Classical Heisenberg spins on the lattice of corner-sharing octahedra, with J₁, J₂ and J₃

The infinite lattice of corner-sharing octahedra consists of the integer points (x, y, z) with exactly one odd coordinate, with metric R² = x² + y² + z². Each site has a classical unit vector S in three dimensions, and H = Σ J Sᵢ·Sⱼ, counting each pair once, with couplings labelled by symmetry class.

class | R² | example | pairs per site
1 | 2 | (1,0,0) to (0,1,0) | 4
2 | 4 | (0,1,0) to (2,1,0), ends share 2 class-1 neighbours | 2
3 | 6 | (2,1,0) to (0,0,1) | 8

Bound the ground-state energy per site, E₀, for (J₁, J₂, J₃) = (2, 1, −2), (12, 9, 2), (−10, 5, −1) and (−5, 3, 4).

Upper bounds given as decimals are rounded up. Gaps come from the printed bounds.

The Luttinger–Tisza method relaxes |S| = 1 on every site to ⟨|S|²⟩ = 1 on average. The energy is then a quadratic form in Fourier modes, so E₀ ≥ min λ(k), where λ is the lowest eigenvalue of Λ = ½ Σ J e^(ik·r), summed over the separations r from one sublattice to another. Here k·r = ux + vy + wz, and the sublattices are those of (0,0,1), (0,1,0) and (1,0,0). The nonzero upper entries are
Λ₁₁ = J₂(cos 2u + cos 2v)
Λ₁₂ = 2J₁ cos v cos w + 4J₃ cos 2u cos v cos w
Λ₁₃ = 2J₁ cos u cos w + 4J₃ cos u cos 2v cos w
Λ₂₂ = J₂(cos 2u + cos 2w)
Λ₂₃ = 2J₁ cos u cos v + 4J₃ cos u cos v cos 2w
Λ₃₃ = J₂(cos 2v + cos 2w)

Symmetric points of the zone, with some exact eigenvalues, are:
k₁ = (0°, 0°, 0°): 2J₂ − 2J₁ − 4J₃ (×2), 4J₁ + 2J₂ + 8J₃
k₂ = (90°, 0°, 0°): 2J₁ − 4J₃, 2J₂, 4J₃ − 2J₁
k₃ = (90°, 90°, 0°): −2J₂, 0 (×2)
k₄ = (90°, 90°, 90°): −2J₂ (×3)

For (2, 1, −2), in terms of each class's mean C = ⟨Sᵢ·Sⱼ⟩, the energy per site is E = 8C₁ + 2C₂ − 16C₃ ≥ −26. A squared sum of the spins a, b, c, … of a cluster is never negative, and averaging it over the cluster's symmetry images constrains these means. Brackets give the classes of its pairs.
On the equilateral triangle a (1,0,0), b (0,1,0), c (0,0,1) [all pairs in class 1], ⟨|a + b + c|²⟩ = 3 + 6C₁, so L₁ = 1 + 2C₁ ≥ 0.
On the triangle a (2,1,0), b (1,2,0), c (0,0,1) [ab in class 1; ac, bc in 3], L₂ = ⟨|a + b − c|²⟩ = 3 + 2C₁ − 4C₃ ≥ 0.
On the tetrahedron a (2,1,0), b (0,0,1), c (0,2,1), d (2,1,2) [ad, bc in 2; ab, ac, bd, cd in 3], ⟨|b + c − a − d|²⟩ = 4 + 4C₂ − 8C₃, so L₃ = 1 + C₂ − 2C₃ ≥ 0. So E + 12 = L₁ + 3L₂ + 2L₃ ≥ 0.
In floating point, λ = −6, −12, −2, −2 at the symmetric points. The least found is −12, at k₂.
Coplanar spins at azimuth k·r + φ on the site at r (one φ for each sublattice), with k = (90°, 0°, 0°), φ = (0°, 180°, 180°), all at polar angle 90° (as whenever none is given), have C = (−1/3, 1/3, 1/3) and E = −22/3. Coplanar spins with k = (90°, 0°, 0°), φ = (0°, 180°, 180°) and polar angles (113.6°, 113.6°, 180°) have C = (0.04042, 0.44019, 0.60023) and E ≤ −8.3999. Noncoplanar spins, optimized in the 24-site cell with periods (4,0,0), (0,4,0), (0,0,4) (directions not listed), have C = (−1/2, 0, 1/2) and E = −12. So E₀ = −12. Relative to the size of the upper bound, the gaps were 117% (bonds) and 0 (squares). The lower bound used only ⟨|S|²⟩ = 1, so it holds for every mode. The uniform mode has eigenvalue −6, so at magnetization M, E ≥ −12 + 6M², and a field h ≥ 12, which adds −hM, saturates the spins.

For (12, 9, 2), E = 48C₁ + 18C₂ + 16C₃ ≥ −82.
On a (1,0,0), b (0,1,0), c (2,1,0), d (1,2,0), e (0,0,1), f (2,0,1) [ab, ac, ae, af, bd, be, cd, cf in 1; ad, bc, ef in 2; bf, ce, de, df in 3], ⟨|a + b + c + d + e + f|²⟩ = 6 + 16C₁ + 6C₂ + 8C₃, so L₄ = 3 + 8C₁ + 3C₂ + 4C₃ ≥ 0.
On the octahedron a (1,0,0), b (0,1,0), c (0,0,1), d (2,2,1), e (2,1,2), f (1,2,2) [ab, ac, bc, de, df, ef in 1; ad, ae, bd, bf, ce, cf in 3; af, be, cd in a further class 4′, with R² = 8], ⟨|a + b + c − d − e − f|²⟩ = 6 + 12C₁ − 12C₃ − 6C₄′, so 1 + 2C₁ − 2C₃ − C₄′ ≥ 0. On a (1,0,0), b (0,1,0), c (2,1,0), d (1,2,0), e (0,0,1), f (2,0,1), g (1,0,2) [ab, ac, ae, af, bd, be, cd, cf, eg, fg in 1; ad, ag, bc, ef in 2; bf, bg, ce, cg, de, df in 3; dg in 4′], ⟨|2a + b + c + d + e + f + g|²⟩ = 10 + 28C₁ + 12C₂ + 12C₃ + 2C₄′, so 5 + 14C₁ + 6C₂ + 6C₃ + C₄′ ≥ 0. Adding these two cancels C₄′ and leaves 6 + 16C₁ + 6C₂ + 4C₃ ≥ 0, or L₅ = 3 + 8C₁ + 3C₂ + 2C₃ ≥ 0. So E + 18 = 2L₄ + 4L₅ ≥ 0.
Here λ = −14, −16, −18, −18 at the symmetric points. The least found is −18, at k₃ and k₄.
Collinear spins with k = (90°, 90°, 90°), φ = (0°, 180°, 0°) have C = (0, −1, 0) and E = −18. So E₀ = −18. The gaps were 356% (bonds) and 0 (squares).

For (−10, 5, −1), E = −40C₁ + 10C₂ − 8C₃ ≥ −58.
On (1,0,0), (0,1,0), (2,1,0) [ab, ac in 1; bc in 2], ⟨|b + c − 2a|²⟩ = 6 − 8C₁ + 2C₂, so L₆ = 3 − 4C₁ + C₂ ≥ 0. So E + 38 = 4L₃ + 6L₆ + 16(1 − C₁) ≥ 0.
Here λ = −38, −16, −10, −10 at the symmetric points. The least found is −38, at k₁.
Collinear spins with k = (0°, 0°, 0°), φ = (0°, 0°, 0°) have C = (1, 1, 1) and E = −38. So E₀ = −38. The gaps were 53% (bonds) and 0 (squares).

For (−5, 3, 4), E = −20C₁ + 6C₂ + 32C₃ ≥ −58.
On (1,2,0), (0,0,1), (2,1,2) [all pairs in class 3], ⟨|a + b + c|²⟩ = 3 + 6C₃, so L₇ = 1 + 2C₃ ≥ 0.
On (1,0,0), (2,1,0), (0,0,1) [ab, ac in 1; bc in 3], L₈ = ⟨|b + c − a|²⟩ = 3 − 4C₁ + 2C₃ ≥ 0.
On the sites of L₃, ⟨|a + b + c + d|²⟩ = 4 + 4C₂ + 8C₃, so L₉ = 1 + C₂ + 2C₃ ≥ 0. So E + 26 = 5L₇ + 5L₈ + 6L₉ ≥ 0.
Here λ = 0, −26, −6, −6 at the symmetric points. The least found is −26, at k₂.
Coplanar spins with k = (99.1°, 0°, 0°), φ = (0°, 0°, 0°) have C = (0.22789, 0.35001, −0.42210) and E ≤ −15.9649. Noncoplanar spins, optimized in the 24-site cell with periods (4,0,0), (0,4,0), (0,0,4) (directions not listed), have C = (1/2, 0, −1/2) and E = −26. So E₀ = −26. The gaps were 123% (bonds) and 0 (squares).